Anticommuting sets for a compass model in a field on an infinite decorated chain of three sites per cell

Each site has a spin ½ with Pauli matrices X, Y, Z, and a string is a product of these. H is the sum of h over all shifts of the site numbers by multiples of 3. Enclose the ground-state energy per cell, e₀, for
  (a) h = −X₁X₂ − 2X₂X₃ − Y₂Y₄ − 2Z₂Z₆ − Z₃Z₅ − Y₁ − Y₂ − Y₃
  (b) h = −2Y₁Y₂ − 2X₂X₃ − 2Z₂Z₄ − Z₂Z₆ − X₃X₅ − 2Y₁ − Y₂ − 2Y₃
  (c) h = −2X₁X₂ − 2Z₂Z₃ − Z₂Z₄ − Y₂Y₆ − X₃X₅ − X₁ − 2X₂ − X₃

Bounds are rounded outwards (lower ones down, upper ones up). Percentages come from the rounded numbers as printed.

(a) Giving each term its own lowest eigenvalue, e₀ ≥ −10. After averaging the state over shifts, a string and its shifts have the same mean. These terms anticommute:
  X₁X₂ with Y₂Y₄, Z₂Z₆, Y₁, Y₂
  X₂X₃ with Y₂Y₄, Z₂Z₆, Z₃Z₅, Y₂, Y₃
  Y₂Y₄ with Z₂Z₆, X₄X₅
  Z₂Z₆ with Y₂, X₅X₆, Y₆
  Z₃Z₅ with Y₃, X₄X₅, X₅X₆, Y₅Y₇, Y₅
A sum Σ aP of mutually anticommuting strings squares to Σ a², so it is at least −√(Σ a²). Splitting the terms into such groups,
  −X₄X₅ − Z₃Z₅ − Y₅Y₇ ≥ −√(1 + 1 + 1) = −√3
  −2X₅X₆ − 2Z₂Z₆ − Y₆ ≥ −√(4 + 4 + 1) = −3
  −Y₁ − Y₂ ≥ −2 (term by term)
and e₀ ≥ −5 − √3 ≥ −6.7321.

Putting a = ⟨P⟩ gives Σ⟨P⟩² ≤ 1 on any such set. These inequalities can be added with weights, even where the sets overlap. The weighted sets
  3 × {X₁X₂, Y₁}
  4 × {X₂X₃, Z₃Z₅, Y₃}
  2 × {X₁X₂, Y₂Y₄, Z₂Z₆}
  2 × {X₂X₃, Y₂Y₄, Z₂Z₆}
  4 × {X₂X₃, Z₂Z₆, Y₂}
add up to 5⟨X₁X₂⟩² + 10⟨X₂X₃⟩² + 4⟨Y₂Y₄⟩² + 8⟨Z₂Z₆⟩² + 4⟨Z₃Z₅⟩² + 3⟨Y₁⟩² + 4⟨Y₂⟩² + 4⟨Y₃⟩² ≤ 15. By Cauchy–Schwarz, with each squared coupling divided by its coefficient in that sum,
  ⟨h⟩² ≤ 15·(1/5 + 4/10 + 1/4 + 4/8 + 1/4 + 1/3 + 1/4 + 1/4) = 73/2,
so e₀ ≥ −√146/2 ≥ −6.0416.

For an upper bound, take these blocks side by side (unnormalized, with Z = 1 on ↑), repeated every three sites:
  |↑⟩ + i|↓⟩ on site 1, with ⟨X₁⟩ = 0, ⟨Y₁⟩ = 1
  7|↑↑⟩ + 2i|↑↓⟩ + 3i|↓↑⟩ + |↓↓⟩ on sites 2 and 3, with ⟨X₂⟩ = 0, ⟨Y₂⟩ = 38/63, ⟨Z₂⟩ = 43/63, ⟨Y₃⟩ = 22/63, ⟨Z₃⟩ = 53/63, ⟨X₂X₃⟩ = 26/63
A term's mean is the product of its parts' means in the blocks. This gives ⟨h⟩ = −2·(26/63) − 38/63 − 2·(43/63)·(53/63) − (53/63)·(43/63) − 1 − 38/63 − 22/63 = −6752/1323 ≤ −5.1035.

Hence −6.0416 ≤ e₀ ≤ −5.1035, a gap of 18% of the trial energy's depth below the spectrum's mean (at 0). A ring of 12 sites gives −5.487 (uncertified).

(b) Term by term, e₀ ≥ −13. These terms anticommute:
  Y₁Y₂ with X₂X₃, Z₂Z₄, Z₂Z₆
  X₂X₃ with Z₂Z₄, Z₂Z₆, Y₂, Y₃
  Z₂Z₄ with Y₂, Y₄Y₅, Y₄
  Z₂Z₆ with Y₂, X₅X₆, X₆X₈, Y₆
  X₃X₅ with Y₃, Y₄Y₅, Z₅Z₇, Z₅Z₉, Y₅
Grouping the terms,
  −2Y₁Y₂ − 2X₂X₃ − 2Z₂Z₄ ≥ −√(4 + 4 + 4) = −2√3
  −Z₂Z₆ − 2Y₆ − X₆X₈ ≥ −√(1 + 4 + 1) = −√6
  −2Y₁ − Y₂ ≥ −3 (term by term)
and e₀ ≥ −3 − 2√3 − √6 ≥ −8.9136.

The weighted sets
  6 × {Y₁Y₂, X₂X₃, Z₂Z₄}
  2 × {X₂X₃, Z₂Z₄, Y₂}
  5 × {Z₂Z₄, Y₄}
  1 × {X₂X₃, Z₂Z₆, Y₂}
  1 × {Z₂Z₆, X₅X₆, Y₆}
  5 × {Z₂Z₆, X₆X₈, Y₆}
add up to 6⟨Y₁Y₂⟩² + 10⟨X₂X₃⟩² + 13⟨Z₂Z₄⟩² + 7⟨Z₂Z₆⟩² + 5⟨X₃X₅⟩² + 5⟨Y₁⟩² + 3⟨Y₂⟩² + 6⟨Y₃⟩² ≤ 20. By Cauchy–Schwarz,
  ⟨h⟩² ≤ 20·(4/6 + 4/10 + 4/13 + 1/7 + 1/5 + 4/5 + 1/3 + 4/6) = 19204/273,
so e₀ ≥ −8.3872.

For an upper bound, start from the uniform mixture with Y₁ = Y₁Y₂ = Y₃ = 1, repeated every three sites. With c = cos θ and s = sin θ, U = exp(iθG/2) has U†PU = cP + i·sPG if P anticommutes with G. Apply U, with all its repeats, in turn for
  G = X₂Z₃, c₁ = 12/13, s₁ = 5/13
  G = Z₂X₄, c₂ = 24/25, s₂ = −7/25
  G = Z₂X₆, c₃ = 40/41, s₃ = −9/41
Only products of the fixed strings have nonzero means in the starting state, so ⟨Y₁Y₂⟩ = c₁c₂²c₃ = 55296/66625, ⟨X₂X₃⟩ = s₁c₂c₃ = 192/533, ⟨Z₂Z₄⟩ = −s₂ = 7/25, ⟨Z₂Z₆⟩ = −c₁s₃ = 108/533, ⟨X₃X₅⟩ = 0, ⟨Y₁⟩ = c₂ = 24/25, ⟨Y₂⟩ = c₁c₂c₃ = 2304/2665, ⟨Y₃⟩ = c₁c₃ = 480/533. This gives ⟨h⟩ = −2·(55296/66625) − 2·(192/533) − 2·(7/25) − 108/533 − 2·(24/25) − 2304/2665 − 2·(480/533) ≤ −7.7286.

Hence −8.3872 ≤ e₀ ≤ −7.7286, a gap of 8.5% of the trial energy's depth below the spectrum's mean (at 0). A ring of 12 sites gives −7.851.

(c) Term by term, e₀ ≥ −11. These terms anticommute:
  X₁X₂ with Z₂Z₃, Z₂Z₄, Y₂Y₆
  Z₂Z₃ with Y₂Y₆, X₃X₅, X₂, X₃
  Z₂Z₄ with Y₂Y₆, X₂, X₄X₅, X₄
  Y₂Y₆ with X₂, Z₅Z₆, X₆X₈, X₆
  X₃X₅ with Z₅Z₆, Z₅Z₇, Y₅Y₉
Grouping the terms,
  −2X₂ − 2Z₂Z₃ − Y₂Y₆ ≥ −√(4 + 4 + 1) = −3
  −2X₁X₂ − Z₂Z₄ ≥ −√(4 + 1) = −√5
  −X₁ − X₃ − X₃X₅ ≥ −3 (term by term)
and e₀ ≥ −6 − √5 ≥ −8.2361.

The weighted sets
  1 × {Z₂Z₄, X₄}
  2 × {X₁X₂, Z₂Z₃, Y₂Y₆}
  1 × {Z₂Z₃, Y₂Y₆, X₂}
  1 × {Z₂Z₄, Y₂Y₆, X₂}
  1 × {Y₂Y₆, Z₅Z₆, X₆}
  1 × {Y₂Y₆, Z₅Z₆, X₆X₈}
add up to 2⟨X₁X₂⟩² + 5⟨Z₂Z₃⟩² + 2⟨Z₂Z₄⟩² + 6⟨Y₂Y₆⟩² + ⟨X₃X₅⟩² + ⟨X₁⟩² + 2⟨X₂⟩² + ⟨X₃⟩² ≤ 7. By Cauchy–Schwarz,
  ⟨h⟩² ≤ 7·(4/2 + 4/5 + 1/2 + 1/6 + 1 + 1 + 4/2 + 1) = 889/15,
so e₀ ≥ −7.6985.

For an upper bound, take these blocks side by side, repeated every three sites:
  |↑⟩ + |↓⟩ on site 1, with ⟨X₁⟩ = 1, ⟨Z₁⟩ = 0
  4|↑↑⟩ + 3|↑↓⟩ + 3|↓↑⟩ + 4|↓↓⟩ on sites 2 and 3, with ⟨X₂⟩ = ⟨X₃⟩ = 24/25, ⟨Y₂⟩ = ⟨Z₂⟩ = ⟨Y₃⟩ = 0, ⟨Z₂Z₃⟩ = 7/25
This gives ⟨h⟩ = −2·(24/25) − 2·(7/25) − (24/25)·(24/25) − 1 − 2·(24/25) − 24/25 = −7.2816.

Hence −7.6985 ≤ e₀ ≤ −7.2816, a gap of 5.7% of the trial energy's depth below the spectrum's mean (at 0). A ring of 12 sites gives −7.417.